Anticommuting sets for the XY model in a field on a tetrahedron

Each site has a spin ½ with Pauli matrices X, Y, Z, and a string is a product of these. Enclose the lowest eigenvalue E₀ of
  (a) H = 2X₁X₂ − X₁X₃ − X₁X₄ + 2X₂X₃ + 2X₂X₄ − X₃X₄ − 3Y₁Y₂ + Y₁Y₃ + Y₁Y₄ + Y₂Y₃ − 3Y₂Y₄ + Y₃Y₄ − 5X₁ − 2X₂ − 4X₃ − 5X₄
  (b) H = 2X₁X₂ + 2X₁X₃ + 2X₁X₄ + 2X₂X₃ + 2X₂X₄ + 2X₃X₄ + Y₁Y₂ + Y₁Y₃ + Y₁Y₄ + Y₂Y₃ + Y₂Y₄ + Y₃Y₄ − 5Z₁ − 5Z₂ − 5Z₃ − 5Z₄

Bounds are rounded outwards (lower ones down, upper ones up). Percentages come from the rounded numbers as printed.

(a) Giving each term its own lowest eigenvalue, E₀ ≥ −35. These terms anticommute:
  X₁X₂ with Y₁Y₃, Y₁Y₄, Y₂Y₃, Y₂Y₄
  X₁X₃ with Y₁Y₂, Y₁Y₄, Y₂Y₃, Y₃Y₄
  X₁X₄ with Y₁Y₂, Y₁Y₃, Y₂Y₄, Y₃Y₄
  X₂X₃ with Y₁Y₂, Y₁Y₃, Y₂Y₄, Y₃Y₄
  X₂X₄ with Y₁Y₂, Y₁Y₄, Y₂Y₃, Y₃Y₄
  X₃X₄ with Y₁Y₃, Y₁Y₄, Y₂Y₃, Y₂Y₄
  Y₁Y₂ with X₁, X₂
  Y₁Y₃ with X₁, X₃
  Y₁Y₄ with X₁, X₄
  Y₂Y₃ with X₂, X₃
  Y₂Y₄ with X₂, X₄
  Y₃Y₄ with X₃, X₄
A sum Σ aP of mutually anticommuting strings squares to Σ a², so it is at least −√(Σ a²). Splitting the terms into such groups,
  −5X₁ − 3Y₁Y₂ ≥ −√(25 + 9) = −√34
  2X₁X₂ + Y₁Y₃ ≥ −√(4 + 1) = −√5
  −4X₃ + Y₂Y₃ ≥ −√(16 + 1) = −√17
  2X₂X₃ + Y₃Y₄ ≥ −√(4 + 1) = −√5
  −5X₄ − 3Y₂Y₄ ≥ −√(25 + 9) = −√34
  2X₂X₄ + Y₁Y₄ ≥ −√(4 + 1) = −√5
  −2X₂ − X₁X₃ − X₁X₄ − X₃X₄ ≥ −5 (term by term)
and E₀ ≥ −5 − 3√5 − √17 − 2√34 ≥ −27.4933.

Putting a = ⟨P⟩ gives Σ⟨P⟩² ≤ 1 on any such set. These inequalities can be added with weights, even where the sets overlap. The weighted sets
  10 × {Y₁Y₂, X₁}
  4 × {Y₁Y₂, X₂}
  1 × {X₂X₃, Y₁Y₂}
  2 × {X₂X₃, Y₁Y₃}
  3 × {Y₁Y₃, X₃}
  5 × {Y₂Y₃, X₃}
  1 × {X₁X₂, Y₁Y₄}
  4 × {X₂X₄, Y₁Y₄}
  3 × {X₁X₂, Y₂Y₄}
  1 × {X₂X₃, Y₂Y₄}
  2 × {X₁X₄, Y₂Y₄}
  2 × {X₃X₄, Y₂Y₄}
  7 × {Y₂Y₄, X₄}
  2 × {X₁X₃, Y₃Y₄}
  3 × {Y₃Y₄, X₄}
add up to 4⟨X₁X₂⟩² + 2⟨X₁X₃⟩² + 2⟨X₁X₄⟩² + 4⟨X₂X₃⟩² + 4⟨X₂X₄⟩² + 2⟨X₃X₄⟩² + 15⟨Y₁Y₂⟩² + 5⟨Y₁Y₃⟩² + 5⟨Y₁Y₄⟩² + 5⟨Y₂Y₃⟩² + 15⟨Y₂Y₄⟩² + 5⟨Y₃Y₄⟩² + 10⟨X₁⟩² + 4⟨X₂⟩² + 8⟨X₃⟩² + 10⟨X₄⟩² ≤ 50. By Cauchy–Schwarz, with each squared coupling divided by its coefficient in that sum,
  ⟨H⟩² ≤ 50·(4/4 + 1/2 + 1/2 + 4/4 + 4/4 + 1/2 + 9/15 + 1/5 + 1/5 + 1/5 + 9/15 + 1/5 + 25/10 + 4/4 + 16/8 + 25/10) = 725,
so E₀ ≥ −5√29 ≥ −26.9259.

For an upper bound, take these blocks side by side (unnormalized, with Z = 1 on ↑):
  4|↑↑↑⟩ + 3|↑↑↓⟩ − 2|↑↓↑⟩ − 3|↑↓↓⟩ + 3|↓↑↑⟩ + 2|↓↑↓⟩ − 3|↓↓↑⟩ − 4|↓↓↓⟩ on sites 1, 2 and 4, with ⟨X₁⟩ = ⟨X₄⟩ = 18/19, ⟨Y₁⟩ = ⟨Y₂⟩ = ⟨Y₄⟩ = 0, ⟨X₂⟩ = −17/19, ⟨X₁X₂⟩ = ⟨X₂X₄⟩ = −18/19, ⟨X₁X₄⟩ = 17/19, ⟨Y₁Y₂⟩ = ⟨Y₂Y₄⟩ = 6/19, ⟨Y₁Y₄⟩ = 1/19
  |↑⟩ + |↓⟩ on site 3, with ⟨X₃⟩ = 1, ⟨Y₃⟩ = 0
A term's mean is the product of its parts' means in the blocks. This gives ⟨H⟩ = 2·(−18/19) − 18/19 − 17/19 + 2·(−17/19) + 2·(−18/19) − 18/19 − 3·(6/19) + 1/19 − 3·(6/19) − 5·(18/19) − 2·(−17/19) − 4 − 5·(18/19) = −416/19 ≤ −21.8947.

Hence −26.9259 ≤ E₀ ≤ −21.8947, a gap of 23% of the trial energy's depth below the spectrum's mean (at 0). Numerically (uncertified) E₀ ≈ −22.1263, so the lower bound has 95% of the slack. In the numerical ground state the sets have Σ⟨P⟩² ≈ 0.99, 0.89, 0.90, 0.82, 0.97, 0.99, 0.87, 0.87, 0.97, 0.90, 0.90, 0.97, 0.99, 0.89, 0.91. Equality in the bound would need, among other things, ⟨X₂⟩ ≈ 0.93, ⟨Y₁Y₄⟩ ≈ −0.37 and ⟨Y₁Y₃⟩ ≈ −0.37, where that state has −0.89, 0.06 and −0.12.

(b) Term by term, E₀ ≥ −38. These terms anticommute:
  X₁X₂ with Y₁Y₃, Y₁Y₄, Y₂Y₃, Y₂Y₄, Z₁, Z₂
  X₁X₃ with Y₁Y₂, Y₁Y₄, Y₂Y₃, Y₃Y₄, Z₁, Z₃
  X₁X₄ with Y₁Y₂, Y₁Y₃, Y₂Y₄, Y₃Y₄, Z₁, Z₄
  X₂X₃ with Y₁Y₂, Y₁Y₃, Y₂Y₄, Y₃Y₄, Z₂, Z₃
  X₂X₄ with Y₁Y₂, Y₁Y₄, Y₂Y₃, Y₃Y₄, Z₂, Z₄
  X₃X₄ with Y₁Y₃, Y₁Y₄, Y₂Y₃, Y₂Y₄, Z₃, Z₄
  Y₁Y₂ with Z₁, Z₂
  Y₁Y₃ with Z₁, Z₃
  Y₁Y₄ with Z₁, Z₄
  Y₂Y₃ with Z₂, Z₃
  Y₂Y₄ with Z₂, Z₄
  Y₃Y₄ with Z₃, Z₄
Grouping the terms,
  −5Z₁ + 2X₁X₂ + Y₁Y₃ ≥ −√(25 + 4 + 1) = −√30
  −5Z₂ + 2X₂X₃ + Y₂Y₄ ≥ −√(25 + 4 + 1) = −√30
  Y₁Y₂ + 2X₁X₄ ≥ −√(1 + 4) = −√5
  2X₁X₃ − 5Z₃ + Y₂Y₃ ≥ −√(4 + 25 + 1) = −√30
  2X₂X₄ − 5Z₄ + Y₃Y₄ ≥ −√(4 + 25 + 1) = −√30
  2X₃X₄ + Y₁Y₄ ≥ −√(4 + 1) = −√5
and E₀ ≥ −2√5 − 4√30 ≥ −26.3811.

The weighted sets
  1 × {X₂X₃, Y₁Y₂, Z₂}
  1 × {X₁X₂, Y₁Y₃, Z₁}
  1 × {X₂X₃, Y₁Y₃, Z₃}
  1 × {X₁X₄, Y₁Y₂, Z₁}
  2 × {X₂X₄, Y₂Y₃, Z₂}
  1 × {X₁X₂, Y₁Y₄, Z₁}
  1 × {X₃X₄, Y₁Y₄, Z₄}
  1 × {X₁X₄, Y₂Y₄, Z₄}
  1 × {X₃X₄, Y₂Y₄, Z₄}
  2 × {X₁X₃, Y₃Y₄, Z₃}
add up to 2⟨X₁X₂⟩² + 2⟨X₁X₃⟩² + 2⟨X₁X₄⟩² + 2⟨X₂X₃⟩² + 2⟨X₂X₄⟩² + 2⟨X₃X₄⟩² + 2⟨Y₁Y₂⟩² + 2⟨Y₁Y₃⟩² + 2⟨Y₁Y₄⟩² + 2⟨Y₂Y₃⟩² + 2⟨Y₂Y₄⟩² + 2⟨Y₃Y₄⟩² + 3⟨Z₁⟩² + 3⟨Z₂⟩² + 3⟨Z₃⟩² + 3⟨Z₄⟩² ≤ 12. By Cauchy–Schwarz,
  ⟨H⟩² ≤ 12·(4/2 + 4/2 + 4/2 + 4/2 + 4/2 + 4/2 + 1/2 + 1/2 + 1/2 + 1/2 + 1/2 + 1/2 + 25/3 + 25/3 + 25/3 + 25/3) = 580,
so E₀ ≥ −2√145 ≥ −24.0832.

For an upper bound, take the state with Z₁ = Z₂ = Z₃ = Z₄ = 1. Only products of the fixed strings have nonzero means, so ⟨X₁X₂⟩ = ⟨X₁X₃⟩ = ⟨X₁X₄⟩ = ⟨X₂X₃⟩ = ⟨X₂X₄⟩ = ⟨X₃X₄⟩ = ⟨Y₁Y₂⟩ = ⟨Y₁Y₃⟩ = ⟨Y₁Y₄⟩ = ⟨Y₂Y₃⟩ = ⟨Y₂Y₄⟩ = ⟨Y₃Y₄⟩ = 0. This gives ⟨H⟩ = −5 − 5 − 5 − 5 = −20.

Hence −24.0832 ≤ E₀ ≤ −20, a gap of 20% of the trial energy's depth below the spectrum's mean (at 0). Numerically E₀ ≈ −20.1873, so the lower bound has 95% of the slack. In the ground state the sets have Σ⟨P⟩² ≈ 1.00, 1.00, 1.00, 1.00, 1.00, 1.00, 1.00, 1.00, 1.00, 1.00. Equality in the bound would need, among other things, ⟨X₁X₂⟩ ≈ −0.50, ⟨X₁X₃⟩ ≈ −0.50 and ⟨X₁X₄⟩ ≈ −0.50, where that state has −0.06, −0.06 and −0.06.